The mixture A₄B₄ in a one-dimensional trap, with contact forces

Four bosons A of mass 1 and four bosons B of mass 4 move in ℝ, each with p²/2m + ½mx² (ħ = ω = 1). A pair at distance r has V = 0.1δ(r) for AA, V = −0.3δ(r) for AB and V = 0.1δ(r) for BB. E is the ground-state energy.

Bounds, including those on the pairs' levels, are rounded outwards (lower ones down, upper ones up). The gap and percentages come from the printed numbers.

The total mass is 4 + 16 = 20. Post's identity makes H − 1/2 a sum of pair terms ½wp² + ½kr² + V, with k = mm′/20 and w = (m + m′)²/(20mm′). For gδ(r) the lowest level is η√(wk), where 2Γ(¾ − η/2)/Γ(¼ − η/2) = −γ and γ = g/(w³k)^¼.
pair | number | k | w | √(wk) | γ | η | level ≥
AA | 6 | 1/20 | 1/5 | 0.1000 | 0.7071 | 0.8067 | 0.0806
AB | 16 | 1/5 | 5/16 | 0.25000 | −1.07331 | −0.43081 | −0.1078
BB | 6 | 4/5 | 1/5 | 0.4000 | 0.3536 | 0.6743 | 0.2697
So E ≥ 0.5 + 6 × 0.0806 − 16 × 0.1078 + 6 × 0.2697 = 0.8770.

The internal kinetic energy of A₄ and B₄ can be reshared, since any normalized mix of pᵢ − P/N, pⱼ − P′/N′ and two species' relative momentum is conjugate to r, with P and P′ their total momenta. A share s from N bosons of total mass M gives like pairs w = 4s/M, and n unlike pairs √w = Σ√(s(N − 1)²/Mn) + √((M + M′)²/20MM′n). A gives 0.063 (was 1/5) to AA and 0.937 (was 4/5) to AB; B gives 0.631 (was 1/5) to AB and 0.369 (was 4/5) to BB (20 ms to optimize).
pair | w, rounded down | √(wk) | γ | η | level ≥
AA | 0.063 × 1 ≥ 0.063000 | 0.05612 | 1.682 | 1.0359 | 0.0581
AB | [√(0.937 × 9/64) + √(0.631 × 9/256) + √(5/256)]² ≥ 0.42470 | 0.2914 | −0.8527 | −0.1773 | −0.0517
BB | 0.369 × 1/4 ≥ 0.092250 | 0.27166 | 0.63169 | 0.78140 | 0.2122
Now E ≥ 0.5 + 6 × 0.0581 − 16 × 0.0517 + 6 × 0.2122 = 1.2946.

From above take exp(−½Σar²), with a = 0.033 for AA, 0.36 for AB and 0.69 for BB. A pair has ⟨r²⟩ = (1/2)R and ⟨δ⟩ = 1/√(πR), where R is its resistance in a network of conductances a. Modes within A have stiffness 4 × 0.033 + 4 × 0.36 = 1.572 and within B have stiffness 4 × 0.36 + 4 × 0.69 = 4.2. Energies are rounded up.
pair | R | (1/4)a(1/m + 1/m′) | (1/4)kR | ⟨V⟩ | all such pairs
AA | 2/1.572 ≈ 1.2723 | 0.0165 | 0.0160 | 0.0501 | 0.4956
AB | (3/4)/1.572 + (3/4)/4.2 + 1/5.760 ≈ 0.8293 | 0.1125 | 0.0415 | −0.1858 | −0.5088
BB | 2/4.2 ≈ 0.4762 | 0.0863 | 0.0953 | 0.0818 | 1.5804
With the centre of mass, E ≤ 2.0672.

So 1.2946 ≤ E ≤ 2.0672. The gap 0.7726 is 21% of the trial state's Σ|⟨V⟩| = 3.76, and resharing closed 35% of Post's. Gaussians of the unrounded widths overshoot the reshared levels by totals of 0.1223 for AA, 0.5669 for AB and 0.0800 for BB, leaving 0.0034 for the trial state's extra kinetic energy and rounding. Attraction wins, as E is below the free 4.

Changing only AB gives:
V for AB | A's share to AB | Post | reshared | upper
0.3δ(r) | 0.82 | 6.246 | 6.249 | 6.827
−0.15δ(r) | 0.89 | 3.101 | 3.177 | 3.460
−0.6δ(r) | 0.976 | −6.411 | −4.017 | −1.381